5 to 36 fermions held together by anharmonic springs

N identical fermions move in the three-dimensional continuum at zero total momentum, with H = Σpᵢ²/2m + Σv(rᵢⱼ) over all pairs and v(r) = r² + r⁴. Units are ħ = m = 1. They have two spin states. Bound the bottom E of the spectrum when these hold 3 + 2, 4 + 1, 10 + 8 or 20 + 16 particles.

Bounds are rounded outwards (lower ones down, upper ones up), with each boson energy in the summary rounded up. Gaps come from the printed numbers.

Pairs. At zero total momentum H is the sum over pairs of ap² + v with a = 2/N (Hall–Post), so an even pair is above that operator's lowest even level, and an odd pair above its lowest odd one. Even pairs outnumber odd ones by at most Σ(column − row) over the Young diagram whose columns are the spin populations.
Stars. H is also half the sum, over each choice of a central particle, of the others moving independently around it in ap² + v with a = 1/(N − 1) (Lévy-Leblond). They must fill its levels by Pauli's rule. Let Fₙ be the sum of the lowest n states; labels such as 1p count the levels within a partial wave. A spin state with n particles then contributes [(N − n)Fₙ + nFₙ₋₁]/2.
Upper bounds come from determinants of oscillator orbitals, the lowest being exp(−r²/2s), filled in the order x, y, z, xx, xy, xz, yy, …. With Q quanta, their internal kinetic energy is (Q + (3/2)(N − 1))/2s, and their potential energy is a sum of Talmi integrals Iₖ, the means of v in the densities r²ᵏ exp(−r²/2s). As v is convex in r², any tangent α + λr² lies below it, and that solvable problem bounds E from the same side (envelope theory).

N = 3 + 2. At a = 2/5 the even and odd levels are at least 2.676 and 4.781. The diagram gives −2, so at least 6 of the 10 pairs are odd, and E ≥ 4 × 2.676 + 6 × 4.781 ≥ 39.39. At a = 1/4 the lowest states are at or above 2.025 (1s) and 3.601 (1p ×3), so E ≥ F₃ + 3 F₂ + F₁ = 1 × 9.227 + 3 × 5.626 + 1 × 2.025 ≥ 28.13. The determinant has Q = 3 and ⟨H⟩ = 4.5/s + (7/2)I₀ + (11/2)I₁ + I₂. At s = 0.172, I₀, I₁, … ≈ 0.95976, 1.8954, 3.0678, so ⟨H⟩ ≈ 26.163 + 16.852 and E ≤ 43.02. The tangent at r = 0.928 has α ≈ −0.74164 and λ ≈ 2.7224, so E ≥ 10α + 9√(10λ) ≥ 39.54.

N = 4 + 1. At a = 2/5 the even and odd levels are at least 2.676 and 4.781. The diagram gives −5, so on average at least 7.5 of the 10 pairs are odd, and E ≥ 2.5 × 2.676 + 7.5 × 4.781 ≥ 42.54. At a = 1/4 the lowest states are at or above 2.025 (1s) and 3.601 (1p ×3), so E ≥ 0.5 F₄ + 2 F₃ + 2 F₁ = 0.5 × 12.828 + 2 × 9.227 + 2 × 2.025 ≥ 28.91. The determinant has Q = 3 and ⟨H⟩ = 4.5/s + (5/2)I₀ + (15/2)I₁. At s = 0.174, I₀, I₁, … ≈ 0.97614, 1.9297, so ⟨H⟩ ≈ 25.862 + 16.913 and E ≤ 42.78. The tangent at r = 0.928 has α ≈ −0.74164 and λ ≈ 2.7224, so E ≥ 10α + 9√(10λ) ≥ 39.54.

N = 10 + 8. At a = 1/9 the even and odd levels are at least 1.263 and 2.226. The diagram gives −65, so at least 109 of the 153 pairs are odd, and E ≥ 44 × 1.263 + 109 × 2.226 ≥ 298.2. At a = 1/17 the lowest states are at or above 0.879 (1s), 1.538 (1p ×3), 2.243 (1d ×5) and 2.323 (2s), so E ≥ 4 F₁₀ + 5 F₉ + 5 F₈ + 4 F₇ = 4 × 19.031 + 5 × 16.708 + 5 × 14.465 + 4 × 12.222 ≥ 280.8. The determinant has Q = 26 and ⟨H⟩ = 25.75/s + (805/32)I₀ + (1415/16)I₁ − (35/2)I₂ + (753/16)I₃ + (315/32)I₄. At s = 0.0994, I₀, I₁, … ≈ 0.4464, 0.8428, 1.318, 1.873, 2.506, so ⟨H⟩ ≈ 259.1 + 175.5 and E ≤ 434.6. The tangent at r = 0.815 has α ≈ −0.44119 and λ ≈ 2.3285, so E ≥ 153α + 51.5√(36λ) ≥ 404.0.

N = 20 + 16. At a = 1/18 the even and odd levels are at least 0.851 and 1.488. The diagram gives −294, so at least 462 of the 630 pairs are odd, and E ≥ 168 × 0.851 + 462 × 1.488 ≥ 830.4. At a = 1/35 the lowest states are at or above 0.586 (1s), 1.018 (1p ×3), 1.477 (1d ×5), 1.521 (2s), 1.958 (1f ×7) and 2.025 (2p ×3), so E ≥ 8 F₂₀ + 10 F₁₉ + 10 F₁₆ + 8 F₁₅ = 8 × 32.327 + 10 × 30.302 + 10 × 24.294 + 8 × 22.336 ≥ 983.2. The determinant has Q = 78 and ⟨H⟩ = 65.25/s + ⟨V⟩. At s = 0.0727, ⟨H⟩ ≈ 897.52 + 619.91 and E ≤ 1517.5. The tangent at r = 0.771 has α ≈ −0.3534 and λ ≈ 2.189, so E ≥ 630α + 130.5√(72λ) ≥ 1415.6.

Summary. The first bound puts every pair in the even level. The gap is between the best lower bound and the upper one, relative to the trial state's kinetic energy.
N | no Pauli rule | parity | stars | envelope | upper bound | gap
3 + 2 | 26.76 | 39.39 | 28.13 | 39.54 | 43.02 | 13% (envelope)
4 + 1 | 26.76 | 42.54 | 28.91 | 39.54 | 42.78 | 0.93% (parity)
10 + 8 | 193.2 | 298.2 | 280.8 | 404.0 | 434.6 | 12% (envelope)
20 + 16 | 536.1 | 830.4 | 983.2 | 1415.6 | 1517.5 | 11% (envelope)
Subtracting the energy of a Gaussian state of as many bosons proves that antisymmetry costs at least 39.54 − 26.90 = 12.64 for N = 3 + 2, 42.54 − 26.90 = 15.64 for N = 4 + 1, 404.0 − 194.0 = 210.0 for N = 18 and 1415.6 − 537.7 = 877.9 for N = 36.